Two-sided bounds on the ionization energies of H₃CZnH

H₃CZnH has C–Zn–H′ in that order along the threefold axis z, and one H in the yz plane. It has C–H = 1.10 Å, C–Zn = 1.95 Å, Zn–H′ = 1.55 Å and ∠HCZn = 111°. Ĥ is the Coulomb Hamiltonian of 8 electrons (32 more are frozen) in 7 orbitals: 5e⁴ 9a₁² 10a₁² of Hartree–Fock (RHF) in cc-pVDZ, and the span of their 3 most occupied MP2 natural virtuals. Its rounded integrals define a finite-basis problem, not the continuum one. Energies are in eV, with totals counted from E(RHF) = −1818.011 Eh. The Fock levels are 5e −14.23 (54% on C), 9a₁ −12.12 (49% on Zn), 10a₁ −10.20 (48% on C), 11a₁ 12.26 (54% on Zn) and 6e 16.62 (55% on H). Percentages are uncertified weights of orbitals on sets of like atoms and, below, of vectors in excitations i → a of the RHF determinant (only the largest are listed).

ψ is the lowest of 260 ¹A′ states (in Cs). Bound the vertical ionization energies I₁ ≤ I₂ ≤ …, counted within each symmetry, to ²A′ and ²A″ states of H₃CZnH⁺ in the same orbitals, with trial spaces of up to n + 1 holes and n particles (1h, 2h1p, …) and sharp floors under higher levels. Bounds are rounded outwards. Widths are taken from the printed bounds; other table entries, intermediate steps and diagnostics use unrounded values.

As exceptions, the intervals for I + ε and comparisons between bounds come from the printed numbers. In the tables, the Ritz value θ₁ is an upper bound, and so is rounded up.

A converged Temple bound fixes ψ's energy at −1.1142. Counted from there, Ritz values θ_j are upper bounds on I_j. Let W be the Gram matrix of their residuals, with W₁₁ = σ₁². Let β_m be level m + 1, rounded down after an untimed diagonalization and proved by a Cholesky factorization, so that I_(m+1) ≥ β_m. If θ_m < β_m, the eigenvalues of the m×m matrix θ_j δ_jk − W_jk/√((β_m − θ_j)(β_m − θ_k)) are lower bounds on I₁ to I_m (Lehmann; Temple for m = 1).

²A′ has 404 states, beginning with 94% 10a₁ hole, 94% 9a₁ hole, 94% 5e hole and 64% 10a₁² → 11a₁, and β₁ = 11.70, β₂ = 13.58 and β₃ = 23.01. The bare 10a₁ hole has θ = 10.204 + 1.114, and 39% of its variance is from 2h1p terms; its largest part is 42% 5e² 10a₁ → 6e². At 3h2p, θ₁ = 9.658, θ₂ = 11.747, W₁₁ = 3.207, W₂₂ = 3.031 and |W₁₂| = 0.2049. Temple gives I₁ ≥ 9.658 − 3.207/(11.70 − 9.658) ≈ 8.08. For m = 2 the diagonal is 9.658 − 3.207/3.922 = 8.84 and 11.747 − 3.031/1.833 = 10.09, and the coupling 0.2049/√(3.922×1.833) = 0.0764, so I₁ ≥ 8.83 and I₂ ≥ 10.09.
space | size | ms | θ₁ | σ₁ | I₁ ≥ (m = 1) | I₁ ≥ (m = 2) | I₁ ≥ (m = 3) | I₂ without β₁ | I₃ without β₂
1h | 3 | 0.7 | 11.32 | 7.72 | −145 | −152 | 6.11 | [7.52, 13.24] | [7.59, 15.35]
2h1p | 29 | 5 | 10.34 | 5.57 | −12.36 | −44.89 | 7.44 | [8.63, 12.77] | [11.28, 14.20]
3h2p | 127 | 6 | 9.66 | 1.79 | 8.08 | 8.83 | 9.41 | [11.47, 11.75] | [13.30, 13.64]
4h3p | 277 | 4 | 9.620 | 0.876 | 9.251 | 9.407 | 9.561 | [11.57, 11.73] | [13.542, 13.592]
5h4p | 375 | 7 | 9.6108 | 0.164 | 9.5979 | 9.6040 | 9.6087 | [11.7014, 11.7046] | [13.5845, 13.5861]
6h5p | 401 | 8 | 9.6106 | 0.0475 | 9.6094 | 9.6099 | 9.6103 | [11.7034, 11.7044] | [13.5858, 13.5859]
At 1h, m = 3 is 30 times as tight as Temple.

²A″ has 380 states, beginning with 94% 5e hole, 57% 5e 10a₁ → 11a₁, 72% 10a₁² → 6e and 59% 5e 9a₁ → 11a₁, and β₁ = 25.71, β₂ = 26.83 and β₃ = 27.86. The bare 5e hole has θ = 14.226 + 1.114, and 44% of its variance is from 2h1p terms; its largest part is 23% 5e 10a₁ → 11a₁. At 2h1p, Temple gives I₁ ≥ 14.199 − 5.068²/(25.71 − 14.199) ≈ 11.96.
space | size | ms | θ₁ | σ₁ | I₁ ≥ (m = 1) | I₁ ≥ (m = 2) | I₁ ≥ (m = 3)
1h | 1 | 0.3 | 15.35 | 7.71 | 9.60 | – | –
2h1p | 23 | 0.6 | 14.20 | 5.07 | 11.96 | −16.77 | −263
3h2p | 117 | 1 | 13.64 | 1.76 | 13.37 | −1.05 | 5.30
4h3p | 263 | 3 | 13.592 | 0.682 | 13.553 | 13.556 | 13.559
5h4p | 357 | 5 | 13.5861 | 0.119 | 13.5848 | 13.5849 | 13.5850
6h5p | 379 | 7 | 13.5859 | 0.00871 | 13.5858 | 13.5858 | 13.5858
At 2h1p, m = 3 is 120 times looser than Temple.

The best bounds, including those from β, compare with Koopmans' theorem (ε is the Fock level, as rounded) as follows, for the distinct tabulated levels enclosed to within 2 eV:
state | largest part | I | width/I | Koopmans' −ε | I + ε
1 ²A′ | 94% 10a₁ hole | [9.6103, 9.6106] | 0.0031% | 10.20 | [−0.5897, −0.5894]
2 ²A′ | 94% 9a₁ hole | [11.7034, 11.7044] | 0.0085% | 12.12 | [−0.4166, −0.4156]
3 ²A′ | 94% 5e hole | [13.5858, 13.5859] | 0.00074% | 14.23 | [−0.6442, −0.6441]